Effective mass along ∇x from the ground state's density, in a hexagonal lattice with space group P6

In the infinite continuum, H = −∇² + (∇²√ρ)/√ρ has ground state √ρ, where

ρ = 1 + 0.5 C₁ − 0.15 C₂ + 0.2 C₃
C₁ = cos z
C₂ = [cos x + cos y + cos(x − y)] sin z
C₃ = cos(3x − y) + cos(2x − 3y) + cos(x + 2y)

The coordinates are the phases of the reciprocal basis vectors, in which ∇² = ∂x² + ∂x∂y + ∂y² + 1.5∂z². For small k along ∇x the lowest band is φ|k|². Bound φ = m/m*, which is also a mean-field condensate's superfluid fraction at this density.

Bounds and percentage ranges are rounded outwards (lower limits down, upper ones up). Percentages come from the printed numbers.

For periodic u, the state √ρ exp(iκ(x + u)) has energy κ²J, where J = ⟨ρ|∇(x + u)|²⟩ is a mean over the cell. The best u is exact to order κ², so φ = min J. Subdividing the cell proves 0.15 ≤ ρ ≤ 2.28, so φ ≥ 0.15. By Cauchy–Schwarz, any conserved current also gives a lower bound. A uniform one gives φ ≥ 1/⟨1/ρ⟩ ≥ 0.74. At fixed x, ρ averages to 1, so no u(x) improves on φ ≤ 1.

Any u has a residual r = ∇·ρ∇(x + u), and correcting it would lower J by exactly ⟨r (−∇·ρ∇)⁻¹ r⟩. Replacing ρ there by its extremes puts the minimum between J − R/0.15 and J − R/2.28, where R = ⟨r (−∇²)⁻¹ r⟩. These 38 waves are needed, with −∇²f = tf:

wave | t | mean square
f₁ = sin x sin z | 2.5 | 1/4
f₂ = sin(x − y) sin z | 2.5 | 1/4
f₃ = sin y sin z | 2.5 | 1/4
f₄ = sin(3x − y) | 7 | 1/2
f₅ = sin(2x − 3y) | 7 | 1/2
f₆ = sin(x + 2y) | 7 | 1/2
f₇ = sin(x − y) | 1 | 1/2
f₈ = sin y | 1 | 1/2
f₉ = sin(2x − y) | 3 | 1/2
f₁₀ = sin(x + y) | 3 | 1/2
f₁₁ = sin 2x | 4 | 1/2
f₁₂ = sin(2x − y) sin z | 4.5 | 1/4
f₁₃ = sin(x + y) sin z | 4.5 | 1/4
f₁₄ = sin 2x sin z | 5.5 | 1/4
f₁₅ = sin 2y sin z | 5.5 | 1/4
f₁₆ = sin x sin 2z | 7 | 1/4
f₁₇ = sin(x − y) cos 2z | 7 | 1/4
f₁₈ = sin y cos 2z | 7 | 1/4
f₁₉ = sin(3x − y) cos z | 8.5 | 1/4
f₂₀ = sin(3x − 2y) sin z | 8.5 | 1/4
f₂₁ = sin(2x + y) sin z | 8.5 | 1/4
f₂₂ = sin(x + 2y) cos z | 8.5 | 1/4
f₂₃ = sin(x − 3y) sin z | 8.5 | 1/4
f₂₄ = sin(2x − y) cos 2z | 9 | 1/4
f₂₅ = sin(x + y) cos 2z | 9 | 1/4
f₂₆ = sin 2x cos 2z | 10 | 1/4
f₂₇ = sin 3x sin z | 10.5 | 1/4
f₂₈ = sin(3x − 3y) sin z | 10.5 | 1/4
f₂₉ = sin 3y sin z | 10.5 | 1/4
f₃₀ = sin(4x − 2y) sin z | 13.5 | 1/4
f₃₁ = sin(2x + 2y) sin z | 13.5 | 1/4
f₃₂ = sin(4x − y) sin z | 14.5 | 1/4
f₃₃ = sin(x + 3y) sin z | 14.5 | 1/4
f₃₄ = sin(5x − 4y) | 21 | 1/2
f₃₅ = sin(4x + y) | 21 | 1/2
f₃₆ = sin(x − 5y) | 21 | 1/2
f₃₇ = sin(6x − 2y) | 28 | 1/2
f₃₈ = sin(2x + 4y) | 28 | 1/2

∇x·∇C₁ = 0, ∇x·∇C₂ = −f₁ − 0.5 f₂ − 0.5 f₃ and ∇x·∇C₃ = −2.5 f₄ − 0.5 f₅ − 2 f₆. So u = 0 has r = 0.15 f₁ + 0.075 f₂ + 0.075 f₃ − 0.5 f₄ − 0.1 f₅ − 0.4 f₆ and R = 0.15²×(1/4)/2.5 + 0.075²×(1/4)/2.5 + 0.075²×(1/4)/2.5 + 0.5²×(1/2)/7 + 0.1²×(1/2)/7 + 0.4²×(1/2)/7 ≈ 0.03338, giving 0.777 ≤ φ ≤ 0.986. Next vary u in f₁, f₄ and f₆.

−∇·(C₁∇f₁) = 2 f₁₆
−∇·(C₂∇f₁) = (1/8) f₇ + (1/8) f₈ + (3/8) f₉ + (3/8) f₁₀ + (1/2) f₁₁ − (7/8) f₁₇ − (7/8) f₁₈ − (9/8) f₂₄ − (9/8) f₂₅ − (5/4) f₂₆
−∇·(C₃∇f₁) = −(1/4) f₁₅ − f₂₃ + (3/2) f₂₈ + (9/4) f₃₁ + (5/2) f₃₂
−∇·(C₁∇f₄) = 7 f₁₉
−∇·(C₂∇f₄) = (9/4) f₁₂ + (5/2) f₁₄ + (13/4) f₂₀ + (15/4) f₂₇ + (9/2) f₃₀ + (19/4) f₃₂
−∇·(C₃∇f₄) = (7/4) f₅ + (7/4) f₆ + (21/4) f₃₄ + (21/4) f₃₅ + 7 f₃₇
−∇·(C₁∇f₆) = 7 f₂₂
−∇·(C₂∇f₆) = (9/4) f₁₃ + (5/2) f₁₅ + (13/4) f₂₁ + (15/4) f₂₉ + (9/2) f₃₁ + (19/4) f₃₃
−∇·(C₃∇f₆) = (7/4) f₄ − (7/4) f₅ + (21/4) f₃₅ − (21/4) f₃₆ + 7 f₃₈

With coefficients c₁, c₄ and c₆, J = 1 − 0.075 c₁ + 0.5 c₄ + 0.4 c₆ + 0.625 c₁² + 3.5 c₄² + 0.35 c₄c₆ + 3.5 c₆². Near its minimum, u = 0.06 f₁ − 0.069 f₄ − 0.054 f₆ has J ≈ 0.9698 and
r = 0.075 f₂ + 0.075 f₃ + 0.0019 f₄ − 0.09475 f₅ + 0.00215 f₆ + 0.001125 f₇ + 0.001125 f₈ + 0.003375 f₉ + 0.003375 f₁₀ + 0.0045 f₁₁ − 0.0232875 f₁₂ − 0.018225 f₁₃ − 0.025875 f₁₄ − 0.01725 f₁₅ − 0.06 f₁₆ − 0.007875 f₁₇ − 0.007875 f₁₈ + 0.2415 f₁₉ − 0.0336375 f₂₀ − 0.026325 f₂₁ + 0.189 f₂₂ + 0.012 f₂₃ − 0.010125 f₂₄ − 0.010125 f₂₅ − 0.01125 f₂₆ − 0.0388125 f₂₇ − 0.018 f₂₈ − 0.030375 f₂₉ − 0.046575 f₃₀ − 0.06345 f₃₁ − 0.0791625 f₃₂ − 0.038475 f₃₃ + 0.07245 f₃₄ + 0.12915 f₃₅ − 0.0567 f₃₆ + 0.0966 f₃₇ + 0.0756 f₃₈.
Then R ≈ 0.00601 (its largest parts being 29% from f₁₉, 17% from f₂₂ and 11% from f₅), so 0.929 ≤ φ ≤ 0.968. The best u has the symmetry of ∇x·∇ρ, and all such waves up to a cutoff give:

symmetrized waves in u | J ≤ | φ ≥ | φ ≤ | width/(1 − φ) | time
39 with t ≤ 7 | 0.968 | 0.939 | 0.966 | 72% | 2 ms
93 with t ≤ 13 | 0.965 | 0.953 | 0.964 | 29% | 6 ms
222 with t ≤ 22.5 | 0.9628 | 0.9602 | 0.9626 | 6.4% | 8 ms

So 1.0388 ≤ m*/m ≤ 1.0415. The table's percentages take 1 − φ as 0.0374. Second order in ρ − 1 gives 1 − 0.03338, which is provably too high, by 10% to 17% of 1 − φ. Along ∇z, φ lies in [0.8499, 0.8500], so that direction is heavier.

Changing the modulation gives:

ρ | second order | certified φ
1 + 0.25 C₁ − 0.075 C₂ + 0.1 C₃ | 0.9917 | [0.9915, 0.9916]
1 − 0.25 C₁ + 0.075 C₂ − 0.1 C₃ | 0.9917 | [0.9910, 0.9912]
1 − 0.15 C₂ + 0.2 C₃ | 0.9666 | [0.9663, 0.9668]
1 + 0.5 C₁ + 0.2 C₃ | 0.9700 | [0.9656, 0.9671]
1 + 0.5 C₁ − 0.15 C₂ | 0.9966 | [0.9963, 0.9964]